TM gap above band 5 of a square photonic crystal of round rods, with plane group p4

Light in the plane of an infinite crystal obeys −∇²E = (2πν)² εE, for the field perpendicular to the plane, where ν is 1 over the vacuum wavelength. The cell is spanned by perpendicular vectors of length 1. With centres in fractional coordinates, ε = 6 in a disc of radius 0.08 centred at (1/2, 1/2); ε = 6 in discs of radius 0.06 centred at (0.1, 3/4), (1/4, 0.1), (3/4, 0.9) and (0.9, 1/4); and ε = 1 elsewhere. Bound max ν₅(k) and min ν₆(k) over the Brillouin zone.

Bounds, including that on |k|, are rounded outwards (lower ones down, upper ones up). So are the percentages that bound gap/midgap, which come from the printed bounds on ν.

Wave vectors are listed in the reciprocal basis, so exp(2πi G·r) is periodic for integers G = (h, j), and |G|² = h² + j². The discs fill f = π×0.08² ≈ 0.02011 and 4×π×0.06² ≈ 0.04524 of the cell. So ε has mean 1.327 and Fourier coefficients 5 × Σ f F S, where F = 2J₁(x)/x at x = 2π|G| × radius, and S is the mean of exp(−2πi G·r) over the centres. These are the first few, with each entry calculated from unrounded values:

G | G² | x | F | S | coefficient
(1, 0) | 1 | 0.50, 0.38 | 0.969, 0.982 | −1, 0.405 | −0.008
(1, 1) | 2 | 0.71, 0.53 | 0.938, 0.965 | 1, 0 | 0.094
(2, 0) | 4 | 1.01, 0.75 | 0.879, 0.931 | 1, −0.345 | 0.016
(2, 1) | 5 | 1.12, 0.84 | 0.850, 0.914 | −1, 0.071 | −0.071
(1, 2) | 5 | 1.12, 0.84 | 0.850, 0.914 | −1, −0.880 | −0.267
(2, 2) | 8 | 1.42, 1.07 | 0.768, 0.864 | 1, −0.309 | 0.017
(3, 0) | 9 | 1.51, 1.13 | 0.741, 0.848 | −1, −0.155 | −0.104

Write [g] for a function's matrix in the kept plane waves. Ritz's method, with [ε], gives upper bounds. By Cauchy–Schwarz, multiplication by a positive g is at least the operator that is [1/g]⁻¹ on those waves and 0 on the rest. Apply that to g = c − ε, with a constant c > 6. The omitted waves then decouple and see ε = c. So replacing [ε] by c − [1/g]⁻¹ gives lower bounds, so long as each omitted wave has |k + G|² ≥ cν².

Symmetry and time reversal leave 1/4 of the zone, a triangle with corners Γ = (0, 0), M = (1/2, 1/2) and M′ = (1/2, −1/2). There |k| ≤ 0.708, so c = (least omitted |G| − 0.708)²/1.35², rounded down, serves up to ν = 1.35. Where a coarse search puts the edges:

waves | next G² | c | ν₅ at M | ν₆ at X = (1/2, 0) | time
13 | 5 | 1.28 | ≤ 1.167, no lower bound | ≤ 1.089, no lower bound | 5 ms
45 | 16 | 5.94 | ≤ 1.061, no lower bound | ≤ 1.085, no lower bound | 7 ms
137 | 45 | 19.7 | [1.011, 1.032] | [1.0759, 1.0812] | 60 ms
349 | 113 | 54 | [1.0243, 1.0279] | [1.07952, 1.08033] | 0.4 s

With 349 waves, the symmetry points and corners have:

k | vacuum ν² | ν₅ | ν₆
Γ | 0, 1 (×4), 2 (×4) | [0.880, 0.883] | [1.197, 1.200]
X = (1/2, 0) | 1/4 (×2), 5/4 (×4) | [0.929, 0.933] | [1.079, 1.081]
M | 1/2 (×4), 5/2 (×8) | [1.024, 1.028] | [1.259, 1.263]

The quadratic form is convex in k. So on a triangle, the top Ritz value in the centre's five lowest states is greatest at a corner, and bounds ν₅ from above. Five triangles give ν₅ ≤ 1.0656:

corners | its ν there
Γ, (1/4, 1/4), (1/2, 0) | 0.9344, 0.9946, 1.0067
Γ, (1/2, 0), (1/4, −1/4) | 0.9716, 0.9622, 1.0020
(1/4, −1/4), (1/2, −1/4), M′ | 0.9965, 1.0067, 1.0528
(1/4, −1/4), (1/2, 0), (1/2, −1/4) | 0.9895, 0.9447, 1.0105
(1/4, 1/4), M, (1/2, 0) | 1.0026, 1.0656, 0.9858

For ν₆, take the lower-bound form, replace it by its tangent in k at the centre, and add a large penalty, of rank five, on its own five lowest states there. The least eigenvalue is then at most ν₆², and concave in k, so it's least at a corner. Five triangles give ν₆ ≥ 1.0255:

corners | its ν there
Γ, (1/4, 0), (1/4, −1/4) | 1.1610, 1.1115, 1.0979
Γ, M, (1/2, 0) | 1.0255, 1.1561, 1.0436
(1/4, −1/4), (1/2, −1/4), M′ | 1.1237, 1.1570, 1.2465
(1/4, −1/4), (1/2, 0), (1/2, −1/4) | 1.1313, 1.0259, 1.1581
(1/4, 0), (1/2, 0), (1/4, −1/4) | 1.1164, 1.0355, 1.1336

Now bisect the worst cell repeatedly, each half keeping its parent's bound if that is better.

triangles | max ν₅ ≤ | min ν₆ ≥ | gap/midgap ≥ | time
1 + 1 | 1.2216 | 0.8413 | not proved | 0.1 s
5 + 5 | 1.0656 | 1.0255 | not proved | 0.7 s
20 + 20 | 1.0281 | 1.0729 | 4.2% | 2.5 s
80 + 80 | 1.0279 | 1.0795 | 4.8% | 10 s

So 1.0279 < ν < 1.0795 has no TM mode. Conversely ν₅ ≥ 1.0243 at M and ν₆ ≤ 1.08033 at X = (1/2, 0), which encloses both edges and limits the ratio to 5.4%. Before rounding, the cutoff's uncertainty in those two levels makes up nearly all of the enclosures' combined width. Those two Ritz states hold 73% and 9.3% of their electric energy where ε = 6.

TE modes fill this gap: band 5 runs from below 0.957 at Γ to above 1.349 at M.

With 145 waves and other sizes:

radius | max ν₅ | min ν₆
0.065, 0.045 | [1.115, 1.156] | [1.095, 1.101]
0.075, 0.055 | [1.038, 1.070] | [1.081, 1.089]
0.085, 0.065 | [0.970, 0.995] | [1.063, 1.073]
0.095, 0.075 | [0.912, 0.932] | [1.039, 1.050]